Raising a lower bound a few pairs of Majorana operators at a time: 3 electrons in 3 orbitals of the radical [GeH]=[Se]

The radical GeHSe (SMILES [GeH]=[Se]). It lies in the xy plane. We keep 3 electrons in 3 localized ROHF/def2-SVP orbitals of the doublet, and freeze the other 64. Filled in the mean field: 1 = sp(Ge). Half filled: 2 = p(Se). Empty: 3 = pz(Ge).

Let a_p and b_p remove an up and a down electron from orbital p, and E_pq = a_p†a_q + b_p†b_q. Then H = Σ h_pq E_pq + ½ Σ (pq|rs) (E_pq E_rs − δ_qr E_ps) is defined by these rounded integrals, with h_pq = h_qp and (pq|rs) = (qp|rs) = (rs|pq). Any others are set to zero. That can drop small repulsion integrals. With that and the rounding, this H is only a model of the active space. Energies are in millihartree.
h11 = −1089, h22 = −795, h33 = −797, h12 = 3
(11|11) = 419, (11|22) = 210, (11|33) = 337, (22|22) = 394, (22|33) = 226, (33|33) = 338
(12|12) = 19, (13|13) = 62, (23|23) = 5
(11|12) = −43, (22|12) = 40, (33|12) = −20
(13|23) = −11

Number the spin orbitals so that c_p = a_p and c_(p+3) = b_p. Take the Majorana operators x_j = c_j† + c_j and w_j = c_j† − c_j, the second without its usual factor of i, to keep everything real. They all anticommute, and x_j† = x_j, w_j† = −w_j, x_j² = 1 and w_j² = −1. The occupation of spin orbital j is (1 − x_j w_j)/2. Then H is this sum:
−1663.25 + 186.5 x1w1 + 6.5 x1w2 − 6.5 w1x2 + 87 x2w2 + 49.25 x3w3 + 186.5 x4w4 + 6.5 x4w5 − 6.5 w4x5 + 87 x5w5 + 49.25 x6w6 + 47.75 x1w1x2w2 + 68.75 x1w1x3w3 + 104.75 x1w1x4w4 − 10.75 x1w1x4w5 + 10.75 x1w1w4x5 + 52.5 x1w1x5w5 + 84.25 x1w1x6w6 − 2.25 x1w2x3w3 − 10.75 x1w2x4w4 + 4.75 x1w2x4w5 − 4.75 x1w2w4x5 + 10 x1w2x5w5 − 5 x1w2x6w6 + 15.5 x1w3x4w6 − 15.5 x1w3w4x6 − 2.75 x1w3x5w6 + 2.75 x1w3w5x6 + 2.25 w1x2x3w3 + 10.75 w1x2x4w4 − 4.75 w1x2x4w5 + 4.75 w1x2w4x5 − 10 w1x2x5w5 + 5 w1x2x6w6 − 15.5 w1x3x4w6 + 15.5 w1x3w4x6 + 2.75 w1x3x5w6 − 2.75 w1x3w5x6 + 55.25 x2w2x3w3 + 52.5 x2w2x4w4 + 10 x2w2x4w5 − 10 x2w2w4x5 + 98.5 x2w2x5w5 + 56.5 x2w2x6w6 − 2.75 x2w3x4w6 + 2.75 x2w3w4x6 + 1.25 x2w3x5w6 − 1.25 x2w3w5x6 + 2.75 w2x3x4w6 − 2.75 w2x3w4x6 − 1.25 w2x3x5w6 + 1.25 w2x3w5x6 + 84.25 x3w3x4w4 − 5 x3w3x4w5 + 5 x3w3w4x5 + 56.5 x3w3x5w5 + 84.5 x3w3x6w6 + 47.75 x4w4x5w5 + 68.75 x4w4x6w6 − 2.25 x4w5x6w6 + 2.25 w4x5x6w6 + 55.25 x5w5x6w6

E₀ is the lowest energy of this finite-basis H for N↑ = 2 up and N↓ = 1 down electrons. ⟨H⟩ is linear in the moments, the expectation values of products of Majorana operators. As H is real, we can take the state to be real. Then products that are minus their own adjoint have moment zero, and so do those that change N↑ by an odd number. Minimizing ⟨H⟩ over all values of the moments that meet a chosen set of necessary conditions is a semidefinite program, and gives a lower bound (the moment or sum-of-squares hierarchy, or bootstrap).

The conditions that we impose are:
- Box bounds: every moment is within ±1.
- The square O†O has ⟨O†O⟩ ≥ 0 for every real combination O of the operators in a chosen basis, so that their moment matrix ⟨A†B⟩ is positive semidefinite. The basis can hold 1 and any product of two Majorana operators. The matrix has two blocks: mixed, for those that change N↑ by one, and same-spin, for the others. A moment enters the program when it first appears in H or in a condition, so a larger basis can bring new unknowns. So we test a candidate on the known part of its matrix, leaving out the operators whose products with it are new moments.
- Sum rules: ⟨(2N↑ − 4)P⟩ = ⟨(2N↓ − 2)P⟩ = 0 for every operator P that the basis can hold, where 2N↑ = 3 − x1w1 − x2w2 − x3w3 and 2N↓ = 3 − x4w4 − x5w5 − x6w6.

This H is small enough to diagonalize, so we do that first. To make a trial state, we take the main kets of the exact lowest state, and optimize and round their amplitudes. This trial state, which we don't normalize, gives an upper bound. Its kets give the occupations of the spin orbitals, whose creators stand in that order.
ψ = 100|110100⟩ + 11|011001⟩ + 3|101001⟩
Its energy is U ≈ −2160.355, and its correlation energy, counted from its first ket, is 7.4. By the gap we mean U minus the lower bound, and by a gain or loss a rise or fall of the lower bound. We also use E₀ to judge our progress and decide when to stop.

We start with these operators in the basis:
Block same-spin: all but x4x5, x4w5, x4x6, x4w6, w4x5, w4w5, w4x6, w4w6, x5x6, x5w6, w5x6 and w5w6
The bound is then −2321.0.

At each step we look for single operators or small groups that would rule out the current minimizer, and shortlist them, mainly by cheap estimates that use ψ. We try each candidate by solving again, and keep the one that raises the bound most per operator. Those that we show or work through are picked afterwards: the winner, and a sample that favours large gains and violations. Choices are made before rounding, and ties or very near ties are broken arbitrarily. Gains, losses and computed bounds follow from the rounded gaps, so a very small gain or loss shows as zero. Moments, matrix entries, weights and other diagnostics are each rounded from unrounded values, so they can disagree in the last digits, or show as zero when small. Numbers are computed in floating point unless they are called proved. Proved bounds are rounded outwards, and the windows between them come from the printed numbers, as do percentages. By the minimizer we mean the optimal moments, taken near their analytic centre if they aren't unique.

The dual solution is a certificate: it writes ⟨H⟩ as the bound plus nonnegative terms, such as weighted squares. A term's slack is its value in ψ, so the slacks add up to the gap and show where the bound, or ψ, falls short. In a tight certificate, an operator's square can therefore have a large weight only if the operator nearly annihilates ψ. A certificate's split into squares isn't unique, so squares that we quote in different places can come from different splits.

Step 1. The gap is 160.6. We try 22 candidates, and show 11.
Terms with most slack, taking at most one from each block: 16(1 + ⟨x1w3x4w6⟩) has 12; 16(1 − ⟨x1w3w4x6⟩) has 12; 16(1 − ⟨w1x3x4w6⟩) has 12.
(a) The minimizer has ⟨x4w5⟩ = −1 (0.00 in ψ; coefficient 6.5 in ⟨H⟩, counting every term with this moment), ⟨x2w2x4w5⟩ = −1 (0.00 in ψ; coefficient 10 in ⟨H⟩) and ⟨x2w2⟩ = −1. For O = x2w2 + x4w5 + 1,
⟨O†O⟩ = 3 + 2⟨x2w2x4w5⟩ + 2⟨x2w2⟩ + 2⟨x4w5⟩ = 3.00 − 2.00 − 2.00 − 2.00 = −3.00, against 1.0 in ψ.
Adding x4w5 would bring in 4 new moments, and constrain ⟨x2w2x4w5⟩, ⟨x1w1x4w5⟩, ⟨x1w2x4w5⟩, ⟨w1x2x4w5⟩ and 3 more, whose box-bound terms have slack 12 + 9 + 5 + 5 + 9 = 40. It gains 45.0.
(b) The minimizer has ⟨w4x5⟩ = 1 (0.00 in ψ; coefficient −6.5 in ⟨H⟩) and ⟨x2w2w4x5⟩ = 1 (0.00 in ψ; coefficient −10 in ⟨H⟩). For O = x2w2 − w4x5 + 1,
⟨O†O⟩ = 3 − 2⟨x2w2w4x5⟩ + 2⟨x2w2⟩ − 2⟨w4x5⟩ = 3.00 − 2.00 − 2.00 − 2.00 = −3.00, against 1.0 in ψ.
Adding w4x5 would bring in 4 new moments, and constrain ⟨x2w2w4x5⟩, ⟨x1w1w4x5⟩, ⟨x1w2w4x5⟩, ⟨w1x2w4x5⟩ and 3 more, whose box-bound terms have slack 12 + 9 + 5 + 5 + 9 = 40. It gains 45.0.
Gains from other candidates: x4w6 → 31.6; x4w6, x5w6 and w5w6 → 55.8; w4w5 → 17.2; w4x6 → 31.6; x5w6 → 7.8; x1x4, w2x5 and w2w5 → 4.6; x1w4, w2x5 and w2w5 → 4.6; x1x5, x1w5 and w2w4 → 4.6; w1w4, x2x5 and x2w5 → 4.6.
We keep x4w5. The new certificate has x4w5 in the square of x1w1 + 0.72 x3w3 − 0.41 x4w4 − 0.35 x4w5 − 0.23 x1w2 + …, with weight 30, and its cross terms with x4w5 supply all of the coefficient 4.75 of ⟨x1w2x4w5⟩ in ⟨H⟩.

Step 2. The gap is 115.6. We try 22 candidates, and show 10.
Terms with most slack: 15(1 − ⟨x2w2w4x5⟩) has 15; 16(1 + ⟨x1w3x4w6⟩) has 12; 16(1 − ⟨x1w3w4x6⟩) has 12.
(a) The minimizer has ⟨w4x5⟩ = 0.24 (0.00 in ψ; coefficient −6.5 in ⟨H⟩) and ⟨x3w3x4w4⟩ = −0.998. For O = x3w3 + x4w4 + 0.2 x4x5,
⟨O†O⟩ = 2.04 + 2⟨x3w3x4w4⟩ − 0.4⟨w4x5⟩ = 2.040 − 1.996 − 0.096 = −0.052, against 0.040 in ψ.
Adding x4x5 would bring in 6 new moments. It gains 3.4.
(b) The minimizer has ⟨w1x3x4w6⟩ = 1 (0.22 in ψ; coefficient −15.5 in ⟨H⟩), ⟨x2w3x4w6⟩ = 1 (0.06 in ψ; coefficient −2.75 in ⟨H⟩), ⟨x1w1⟩ = −1.00 and ⟨w1x2x3w3⟩ = 0.01. For O = w1x3 − x4w6 + 0.6 x1x3 + 0.6 x2w3,
⟨O†O⟩ = 2.72 − 2⟨w1x3x4w6⟩ + 1.2⟨x1w1⟩ − 1.2⟨w1x2x3w3⟩ − 1.2⟨x2w3x4w6⟩ = 2.72 − 2.00 − 1.20 − 0.01 − 1.20 = −1.69, against 1.1 in ψ.
Adding x4w6 would bring in the new moments ⟨x1w2x4w6⟩ and ⟨w1x2x4w6⟩, and constrain ⟨x1w3x4w6⟩, ⟨w1x3x4w6⟩, ⟨x2w3x4w6⟩ and ⟨w2x3x4w6⟩, whose box-bound terms have slack 12 + 12 + 3 + 3 = 30. It gains 31.1.
Gains from other candidates: w4x5 → 26.4; w4w5 → 3.4; w4x6 → 31.1; w4x6, x5w6 and w5x6 → 47.5; x5w6 → 7.4; x5w6 and w5x6 → 15.9; x1w4, w1w4 and w2x5 → 4.6; x1w4, x2w4 and w2x5 → 4.1.
We keep x4w6. The new certificate has x4w6 in the square of x1w3 − w1x3 − 0.94 x1x3 + 0.67 x4w6 + …, with weight 12, and its cross terms with x4w6 supply all of the coefficient −15.5 of ⟨w1x3x4w6⟩ in ⟨H⟩.

Step 3. The gap is 84.5. We try 22 candidates.
The off-diagonal moments that lower the minimizer's energy most, relative to ψ, are ⟨x1w3w4x6⟩ = 1 (0.22 in ψ; coefficient −15.5 in ⟨H⟩), ⟨w1x3w4x6⟩ = −1 (−0.22 in ψ; coefficient 15.5 in ⟨H⟩), ⟨x1w1w4x5⟩ = −1 (0.00 in ψ; coefficient 10.75 in ⟨H⟩) and ⟨x2w2w4x5⟩ = 1 (0.00 in ψ; coefficient −10 in ⟨H⟩).
As a check, we then solve for each operator not yet in block same-spin, with these gains: x4x5 → 3.9; x4x6 → 2.5; w4x5 → 26.3; w4w5 → 3.9; w4x6 → 22.5; w4w6 → 0.2; x5x6 → 0.0; x5w6 → 7.4; w5x6 → 7.8; w5w6 → 0.0.
The best of these is also the best of our candidates. We keep w4x5. The new certificate has w4x5 in the square of x1w1 + 0.72 x3w3 − 0.23 x1w2 + 0.18 w4x5 + 0.43 + …, with weight 57, and its cross terms with w4x5 supply all of the coefficient −4.75 of ⟨x1w2w4x5⟩ in ⟨H⟩.

Step 4. The gap is 58.2. We try 22 candidates, and show 13.
Terms with most slack: 16(1 − ⟨x1w3w4x6⟩) has 12; 16(1 + ⟨w1x3w4x6⟩) has 12; the square of x1w1 + 0.68 x3w3 − 0.43 x6w6 + 0.77 + … with weight 58 has 9.
(a) The minimizer has ⟨x1w3w4x6⟩ = 1 (0.22 in ψ; coefficient −15.5 in ⟨H⟩), ⟨x2w3w4x6⟩ = −1 (−0.06 in ψ; coefficient 2.75 in ⟨H⟩), ⟨x1w1⟩ = −0.95 and ⟨w1x2⟩ = 0.01. For O = x1w3 − w4x6 + 0.6 w1w3 − 0.6 x2w3,
⟨O†O⟩ = 2.72 − 2⟨x1w3w4x6⟩ + 1.2⟨x1w1⟩ + 1.2⟨x2w3w4x6⟩ + 0.72⟨w1x2⟩ = 2.72 − 2.00 − 1.14 − 1.20 + 0.01 = −1.61, against 1.0 in ψ.
Adding w4x6 would bring in the new moments ⟨x1w2w4x6⟩ and ⟨w1x2w4x6⟩, and constrain ⟨x1w3w4x6⟩, ⟨w1x3w4x6⟩, ⟨x2w3w4x6⟩ and ⟨w2x3w4x6⟩, whose box-bound terms have slack 12 + 12 + 3 + 3 = 30. It gains 22.3.
(b) The minimizer has ⟨w1x3w5x6⟩ = 1 (0.00 in ψ; coefficient −2.75 in ⟨H⟩) and ⟨w1x3w4x6⟩ = −1 (−0.22 in ψ; coefficient 15.5 in ⟨H⟩). For O = w1x6 + 0.7 x3w4 − 0.7 x3w5,
⟨O†O⟩ = 1.98 + 1.4⟨w1x3w4x6⟩ − 1.4⟨w1x3w5x6⟩ = 1.98 − 1.40 − 1.40 = −0.82, against 1.7 in ψ.
Adding w1x6, x3w4 and x3w5 would constrain ⟨w1x3w4x6⟩ and ⟨w1x3w5x6⟩, whose box-bound terms have slack 12 + 3 = 15. They gain 2.5.
Gains from other candidates: w4x6 and x5w6 → 29.9; w4x6, x5w6 and w5x6 → 39.0; x5w6 → 7.1; x5w6 and w5x6 → 16.4; w5x6 → 7.6; x1w5, w3x6 and w3w6 → 2.5; x1x6, x1w6 and w3w5 → 2.5; x1x6, w3w4 and w3w5 → 2.5; w1x5, x3x6 and x3w6 → 2.5; w1w5, x3x6 and x3w6 → 2.5; x2w5, w3x6 and w3w6 → 1.1.
We keep w4x6.

In tables, O combines the new operators, and perhaps some already in the basis, so that its square has a negative average at the minimizer.

Step 5. The gap is 35.9. We try 22 candidates, and show 7.
Terms with most slack: the square of x1w1 + 0.68 x3w3 − 0.44 x6w6 + 0.8 + … with weight 56 has 9; 2.8(1 − ⟨x1w3x5w6⟩) has 2.8.
Off the diagonal, the energy is lowered most by ⟨x1w3x4w6⟩ = −0.53 (−0.22 in ψ; coefficient 15.5 in ⟨H⟩), ⟨x1w3w4x6⟩ = 0.53 (0.22 in ψ; coefficient −15.5 in ⟨H⟩) and ⟨w1x3x4w6⟩ = 0.53 (0.22 in ψ; coefficient −15.5 in ⟨H⟩).
add | O | ⟨O†O⟩ | in ψ | gain
x4x5 | x4w5 − 0.8 x4x5 − 0.7 x1w1 + 0.5 x2w2 | −0.42 | 0.10 | 8.8
w4w5 | w4x5 − 0.8 w4w5 + 0.7 x1w1 − 0.5 x2w2 | −0.42 | 0.10 | 8.8
x5w6 | x5w6 − 0.8 x1w3 + 0.7 x2w3 + 0.5 w4x6 | −1.4 | 2.2 | 7.6
x5w6, w5x6 | x5w6 − w5x6 − 0.8 x1w3 + 0.8 x2w3 | −5.1 | 1.3 | 16.7
w5x6 | w5x6 − 0.8 w1x3 + 0.7 w2x3 + 0.5 x4w6 | −1.4 | 2.2 | 7.6
w1x5, x3x6, x3w6 | x3w6 − 0.7 w1x5 − 0.7 x3x6 | −0.82 | 0.62 | 2.5
w1x6, w1w6, x3w5 | w1x6 − 0.7 w1w6 − 0.7 x3w5 | −0.82 | 0.62 | 2.5
We keep x4x5. To see why x4x5 and x4w5 go together, note that x4x5|110100⟩ = x4w5|110100⟩. So this ket of ψ is annihilated by x4x5 − x4w5. Its square averages to 0 in ψ, against 1.0 for x4x5 alone. The new certificate has x4x5 in the square of x4w4 + 0.78 x1w1 + 0.75 x4x5 − 0.51 x4w5 + 1.03 + …, with weight 33.

Step 6. The gap is 27.06. We try 22 candidates, and show 10.
(a) The minimizer has ⟨w1x3w5x6⟩ = 1 (0.00 in ψ; coefficient −2.75 in ⟨H⟩) and ⟨x5w5⟩ = 0.99. For O = x3w5 − 0.7 w1x6 − 0.7 x3x5,
⟨O†O⟩ = 1.98 − 1.4⟨w1x3w5x6⟩ − 1.4⟨x5w5⟩ = 1.98 − 1.40 − 1.39 = −0.81, against 0.58 in ψ.
Adding w1x6, x3x5 and x3w5 would constrain ⟨w1x3w5x6⟩, whose box-bound term has slack 2.8. They gain 2.39.
(b) The minimizer has ⟨x1w3x5w6⟩ = 1 (0.00 in ψ; coefficient −2.75 in ⟨H⟩), ⟨x1w3w5x6⟩ = −1 (0.00 in ψ; coefficient 2.75 in ⟨H⟩), ⟨x2w3x5w6⟩ = −1 (0.00 in ψ; coefficient 1.25 in ⟨H⟩), ⟨x2w3w5x6⟩ = 1 and ⟨x5w5x6w6⟩ = 0.99. For O = x5w6 − w5x6 − 0.8 x1w3 + 0.8 x2w3,
⟨O†O⟩ = 3.28 − 2⟨x5w5x6w6⟩ − 1.6⟨x1w3x5w6⟩ + 1.6⟨x2w3x5w6⟩ + 1.6⟨x1w3w5x6⟩ − 1.6⟨x2w3w5x6⟩ = 3.28 − 1.98 − 1.60 − 1.60 − 1.60 − 1.60 = −5.10, against 1.3 in ψ.
Adding x5w6 and w5x6 would bring in 4 new moments, and constrain ⟨x1w3x5w6⟩, ⟨x1w3w5x6⟩, ⟨w1x3x5w6⟩, ⟨w1x3w5x6⟩ and 4 more, whose box-bound terms have slack 2.8 + 2.8 + 2.8 + 2.8 + 5.0 = 16.2. They gain 15.92, and separately they gain 7.72 and 7.72.
Gains from other candidates: x4x6 → 7.46; w4w6 → 7.46; x5w6 → 7.72; w5x6 → 7.72; x1x6, w3x5 and w3w5 → 2.39; x1w6, w3x5 and w3w5 → 2.39; w1w5, x3x6 and x3w6 → 2.52; w1w6, x3x5 and x3w5 → 2.39.
We keep x5w6 and w5x6. Note that x5w6|110100⟩ = w5x6|110100⟩. So this ket of ψ is annihilated by x5w6 − w5x6. Its square averages to 0.051 in ψ, against 1.0 for x5w6 alone.

If a square averages to −v at the minimizer, forcing it up to zero should raise the bound by about kv²/2, where k is its stiffness. A new operator often gains more than that, since it allows other squares too. One extra solve gives the stiffness of every square: 1/k = gᵀ(∇²Φ)⁻¹g, where g is the gradient of that average with respect to the independent moments, and Φ = −μ Σ log det is the interior-point solver's barrier, summed over the blocks and scalar inequalities, at the central path's point with μ = gap/200. These estimates can be a poor guide, so we leave them out at steps where box bounds account for much of the gap.

Step 7. The gap is 11.14. We try 22 candidates, and show 10.
Off the diagonal, the energy is lowered most by ⟨x1w3x4w6⟩ = −0.50 (−0.22 in ψ; coefficient 15.5 in ⟨H⟩), ⟨x1w3w4x6⟩ = 0.50 (0.22 in ψ; coefficient −15.5 in ⟨H⟩) and ⟨w1x3x4w6⟩ = 0.50 (0.22 in ψ; coefficient −15.5 in ⟨H⟩).
add | lowest eigenvector of the enlarged matrix | eigenvalue −v | eigenvector's square in ψ | k | kv²/2 | gain
x4x6 | 0.7 x4x6 − 0.4 x4w6 + 0.4 w4x6 − 0.2 x1w3 + … | −0.20 | 0.075 | 300 | 6.0 | 7.47
w4w6 | 0.7 w4w6 − 0.4 w4x6 + 0.4 x4w6 + 0.2 x1w3 + … | −0.20 | 0.075 | 300 | 6.0 | 7.47
x1x4, x1w4, w3x6 | 0.7 x1w4 + 0.6 x1x4 + 0.3 w3x6 | −0.11 | 0.033 | 790 | 4.8 | 4.54
x1x4, x1w4, w3w6 | 0.7 x1x4 + 0.6 x1w4 + 0.3 w3w6 | −0.11 | 0.033 | 790 | 4.8 | 4.54
x1x4, w3x6, w3w6 | 0.7 w3w6 − 0.6 w3x6 + 0.3 x1x4 | −0.12 | 0.033 | 890 | 6.4 | 6.60
x1x6, x1w6, w3w4 | 0.7 x1x6 − 0.6 x1w6 + 0.3 w3w4 | −0.12 | 0.033 | 890 | 6.4 | 6.60
w1x4, w1w4, x3x6 | 0.7 w1w4 + 0.6 w1x4 + 0.3 x3x6 | −0.11 | 0.033 | 790 | 4.8 | 4.54
w1x4, x3x6, x3w6 | 0.7 x3w6 − 0.6 x3x6 + 0.3 w1x4 | −0.12 | 0.033 | 890 | 6.4 | 6.60
w1x6, w1w6, x3x4 | 0.7 w1w6 − 0.6 w1x6 + 0.3 x3x4 | −0.12 | 0.033 | 890 | 6.4 | 6.60
w1x6, w1w6, x3w4 | 0.7 w1x6 − 0.6 w1w6 + 0.3 x3w4 | −0.12 | 0.033 | 890 | 6.4 | 6.60
We keep x4x6. Note that x4x6|110100⟩ = x4w6|110100⟩. So this ket of ψ is annihilated by x4x6 − x4w6. Its square averages to 0.051 in ψ, against 1.0 for x4x6 alone. The new certificate has x4x6 in the square of x4x6 − 0.96 x4w6 − 0.17 x1w3 + 0.17 w1x3 + …, with weight 43.

Step 8. The gap is 3.67. We try 5 candidates, and show 3.
Terms with most slack: the square of x1w1 + 0.95 x4w4 + 0.42 x4x5 + 1.43 + … with weight 18 has 2.3.
The minimizer has ⟨x2w2w4x5⟩ = 0.028 (0.000 in ψ; coefficient −10 in ⟨H⟩), ⟨x1w1w4x5⟩ = −0.009 (0.000 in ψ; coefficient 10.75 in ⟨H⟩), ⟨x5w5⟩ = 0.9995 and ⟨x1w1x2w2⟩ = 0.940. For O = w4x5 − w4w5 + 0.3 x1w1 − 0.3 x2w2,
⟨O†O⟩ = 2.18 − 2⟨x5w5⟩ + 0.6⟨x1w1w4x5⟩ − 0.6⟨x2w2w4x5⟩ − 0.18⟨x1w1x2w2⟩ = 2.1800 − 1.9990 − 0.0054 − 0.0168 − 0.1692 = −0.0104, against 0.0046 in ψ.
Adding w4w5 would bring in 6 new moments, and give the enlarged matrix the lowest eigenvalue −0.016, whose eigenvector's square has stiffness 980, which suggests a gain of 0.13. It gains 0.21.
Gains from other candidates: w4w6 and x5x6 → 0.01; w5w6 → 0.01.
We keep w4w5. Note that w4w5|110100⟩ = w4x5|110100⟩. So this ket of ψ is annihilated by w4w5 − w4x5. Its square averages to 0 in ψ, against 1.0 for w4w5 alone. The new certificate has w4w5 in the square of w4x5 − w4w5 − 0.54 x4x5 + 0.54 x4w5 + …, with weight 24.

Step 9. The gap is 3.46. We try 2 candidates.
Off the diagonal, the energy is lowered most by ⟨x1w3w4x6⟩ = 0.32 (0.22 in ψ; coefficient −15.5 in ⟨H⟩), ⟨w1x3w4x6⟩ = −0.32 (−0.22 in ψ; coefficient 15.5 in ⟨H⟩), ⟨x1w3x4w6⟩ = −0.32 (−0.22 in ψ; coefficient 15.5 in ⟨H⟩) and ⟨w1x3x4w6⟩ = 0.32 (0.22 in ψ; coefficient −15.5 in ⟨H⟩).
Gains from some candidates: w4w6 → 0.00; w5w6 → 0.00.
A larger group can help where its members can't. So when progress is slow, we may also add many of a block's operators at once, and repeatedly drop those that the certificate needs least. Of the groups along the way that are small enough for one step (never over 14) and keep over 15% of the gain that the pruning starts with, we take the one that gains most per operator. Blocks that lack fewer than four operators are left out. A dash means that the operators added gain too little to be worth pruning, or that pruning left no such group.
block | missing operators | gain from all | group left by pruning | its gain | per operator
mixed | 36 | 3.45 | x1w4, w1x4, w1w4, w3x6 | 3.34 | 0.84
We keep x1w4, w1x4, w1w4 and w3x6.

Step 10. The gap is 0.124. We try 24 candidates, and show 7.
add | eigenvector | −v | in ψ | k | kv²/2 | gain
x1x4 | 0.5 w1x4 + 0.5 x1x4 + 0.5 x1w4 + 0.5 w1w4 + … | −0.0053 | 0.00006 | 4000 | 0.056 | 0.088
x1x4, x2x4, w2x4 | 0.5 x1w4 + 0.5 w1w4 − 0.4 w2x4 − 0.4 x2x4 + … | −0.014 | 0.0001 | 530 | 0.052 | 0.092
x1x4, x2w4, w2w4 | 0.5 w1x4 + 0.5 x1x4 − 0.4 x2w4 − 0.4 w2w4 + … | −0.015 | 0.0002 | 440 | 0.050 | 0.092
x1x4, x2x5, w2w5 | 0.4 w1x4 + 0.4 x1x4 + 0.4 x1w4 + 0.4 w1w4 + … | −0.0081 | 0.00041 | 1500 | 0.049 | 0.090
x2x4, w2x4 | 0.5 w1w4 − 0.5 w2x4 − 0.5 x2x4 + 0.5 x1w4 + … | −0.012 | 0.0002 | 620 | 0.045 | 0.066
x2w4, w2x4 | 0.8 w1w4 + 0.6 x1w4 + 0.2 w1x4 + 0.2 w3x6 + … | −0.0011 | 0.00026 | 98000 | 0.059 | 0.081
x2w4, w2w4 | 0.5 w1w4 − 0.5 x2w4 − 0.5 w2w4 + 0.4 w1x4 + … | −0.0044 | 0.00090 | 2800 | 0.027 | 0.031
We keep x1x4. Note that x1x4|110100⟩ = −x1w4|110100⟩. So this ket of ψ is annihilated by x1x4 + x1w4. Its square averages to 0.051 in ψ, against 1.0 for x1x4 alone. The new certificate has x1x4 in the square of x1w4 + 0.97 w1w4 + 0.96 w1x4 + 0.94 x1x4 + …, with weight 12.

With 14 operators added, the bound is −2160.391 and the gap is 0.036. We stop here, because little is left to gain in this way.

Gains from completing one block: same-spin → 0.007; mixed → 0.022.
Putting every allowed operator into the basis would leave a gap of 0.014.

To see which of the first 9 choices still matter, we take each out of the final basis in turn:
operators | gain when added | loss if removed now
x4w5 | 45.0 | 30.5
x4w6 | 31.1 | 31.3
w4x5 | 26.3 | 30.5
w4x6 | 22.3 | 17.67
x4x5 | 8.8 | 0.159
x5w6, w5x6 | 15.92 | 15.97
x4x6 | 7.47 | 3.84
w4w5 | 0.21 | 0.159
x1w4, w1x4, w1w4, w3x6 | 3.34 | 3.42

The sum-of-squares certificate for the conditions that we chose, rounded to rational numbers and verified in exact arithmetic, proves E₀ ≥ −2160.392. These are some of its main squares:
weight | operator | slack
46 | x1w3 + 0.95 w1w3 + 0.33 x4w6 − 0.33 x4x6 + … | 0.012
40 | x4x6 − 0.99 x4w6 − 0.11 x1x3 + 0.11 w1w3 + … | 0.005
17 | w4w5 − w4x5 − 0.58 x4w5 + 0.58 x4x5 + … | 0.001
15 | x2w3 + w2w3 + 0.78 x2x3 + 0.78 w2x3 + … | 0.001
14 | w1w2 + 0.99 w1x2 + 0.9 x1w2 + 0.89 x1x2 + … | 0.0002
12 | x1w4 + 0.97 w1w4 + 0.96 w1x4 + 0.94 x1x4 + … | 0.003

With the trial state, we have proved −2160.392 ≤ E₀ ≤ −2160.355, a window of 0.037, or 0.50% of ψ's correlation energy. Our earlier diagonalization gave E₀ ≈ −2160.369, so the lower bound is off by 0.023 and the upper by 0.014.